The hyperfine ground state of an organic triplet with 15 nuclei

A spin 1, S₁, has H = Σ A S₁·I (model values, MHz) with 2 × ¹H (I = 1/2, A = 60), 2 × ¹⁴N (I = 1, A = 50), 4 × ¹³C (I = 1/2, A = 24), 1 × ¹H (I = 1/2, A = 20), 4 × ¹H (I = 1/2, A = 15) and 2 × ¹³C (I = 1/2, A = −4). Bound the lowest energy E₀.

Bounds are rounded outwards (lower ones down, upper ones up), term by term in the sums for δ. Errors come from the printed bounds.

E₀ is at least the sum of the minima of H's parts, and for spins a ≤ b a dot product lies between −a(b+1) and ab. Nucleus by nucleus, E₀ ≥ −2×60×(1/2)×(1 + 1) − 2×50×1×(1 + 1) − 4×24×(1/2)×(1 + 1) − 20×(1/2)×(1 + 1) − 4×15×(1/2)×(1 + 1) − 2×4×1×(1/2) = −500.

Call the groups' total spins S₂ to S₇. A star of bonds has no sign problem, so by Perron–Frobenius the ground state has each at its largest size, K = 2×1/2 = 1 for S₂, 2×1 = 2 for S₃, 4×1/2 = 2 for S₄, 1/2 for S₅, 4×1/2 = 2 for S₆ and 2×1/2 = 1 for S₇. Lieb–Mattis gives its total spin, S = |1 + 2 + 2 + 1/2 + 2 − 1 − 1| = 11/2. The collinear state gives E₀ ≤ −1×(60×1 + 50×2 + 24×2 + 20×1/2 + 15×2 + 4×1) = −252, and group by group E₀ ≥ −60×1×(1 + 1) − 50×1×(2 + 1) − 24×1×(2 + 1) − 20×(1/2)×(1 + 1) − 15×1×(2 + 1) − 4×1×1 = −411.

Slice the couplings into nested layers, each with one coupling to a sum of spins S(…):
  10 S₁·S₂ ≥ −10×1×(1 + 1) = −20
  26 S₁·S(2,3) ≥ −26×1×(3 + 1) = −104
  4 S₁·S(2,3,4) ≥ −4×1×(5 + 1) = −24
  5 S₁·S(2,3,4,5) ≥ −5×1×(11/2 + 1) = −32.5
  15 S₁·S(2…6) ≥ −15×1×(15/2 + 1) = −127.5
  −4 S₁·S₇ ≥ −4×1×1 = −4
So E₀ ≥ −312.

The negative couplings give at least −4, and the positive ones can be treated better. Split S₁ into 2 spins 1/2, and minimize each alone. For spin 1/2 and A > 0 the ground state has every group up and the central spin down, mixed with single flip-flops. Its energy is −ΣAK/2 − δ, where the secular equation reads δ = Σ A²K/(2ΣAK + 2δ − A). Here 2ΣAK = 496 and A²K = 60²×1 = 3600, 50²×2 = 5000, 24²×2 = 1152, 20²×1/2 = 200, 15²×2 = 450. The right side falls with δ, so upper and lower bounds alternate, starting from half the largest A:
  δ ≤ 30 gives δ ≥ 3600/496 + 5000/506 + 1152/532 + 200/536 + 450/541 ≥ 7.25 + 9.88 + 2.16 + 0.37 + 0.83 = 20.49
  δ ≥ 20.49 gives δ ≤ 3600/476.98 + 5000/486.98 + 1152/512.98 + 200/516.98 + 450/521.98 ≤ 7.55 + 10.27 + 2.25 + 0.39 + 0.87 = 21.33
  δ ≤ 21.33 gives δ ≥ 3600/478.66 + 5000/488.66 + 1152/514.66 + 200/518.66 + 450/523.66 ≥ 7.52 + 10.232 + 2.238 + 0.385 + 0.859 = 21.234
  δ ≥ 21.234 gives δ ≤ 3600/478.468 + 5000/488.468 + 1152/514.468 + 200/518.468 + 450/523.468 ≤ 7.525 + 10.237 + 2.24 + 0.386 + 0.86 = 21.248
So E₀ ≥ −4 − 2×(496/4 + 21.248) = −294.496.

From above, couple spins of sizes a and b to c (a ⊗ b → c), step by step. In a coupled state Sᵢ acts as gᵢS(X) (projection theorem), with g = 1 at first. Joining X to Y adds the energy G times the product S(X)·S(Y), where G = Σ A gᵢgⱼ over the bonds between them:
  Align S(2,3,4,5) to 11/2: g = 1/11 for spin 1/2, 2/11 for spin 1 and 4/11 for spin 2.
  S₁ with S(2,3,4,5), 1 ⊗ 11/2 → 9/2: product (24.75 − 2 − 35.75)/2 = −6.5, G = 60×(2/11) + 50×(4/11) + 24×(4/11) + 20×(1/11) = 436/11, energy −2834/11; g scales by (2 − 6.5)/24.75 = −2/11 and 13/11.
  S(1…5) with S₆, 9/2 ⊗ 2 → 13/2: product (48.75 − 24.75 − 6)/2 = 9, G = 15×(−2/11) = −30/11, energy −270/11; g scales by (24.75 + 9)/48.75 = 9/13 and 4/13.
  S(1…6) with S₇, 13/2 ⊗ 1 → 11/2: product (35.75 − 48.75 − 2)/2 = −7.5, G = −4×(−18/143) = 72/143, energy −540/143.
So E₀ ≤ −2834/11 − 270/11 − 540/143 < −285.95, with S = 11/2.

Diagonalizing 161 states certifies −293.72 ≤ E₀ ≤ −293.71 MHz. Measured from the upper end, and relative to the 41.71 that it gains below the collinear state, the errors are 495% for nuclei, 281% for groups, 44% for layers, 1.9% for δ and 19% for the coupled state. At total Sᶻ = 11/2, ⟨Sᶻ⟩ ≈ −0.811 for S₁, 0.917 for S₂, 1.868 for S₃, 1.934 for S₄, 0.486 for S₅, 1.952 for S₆ and −0.846 for S₇.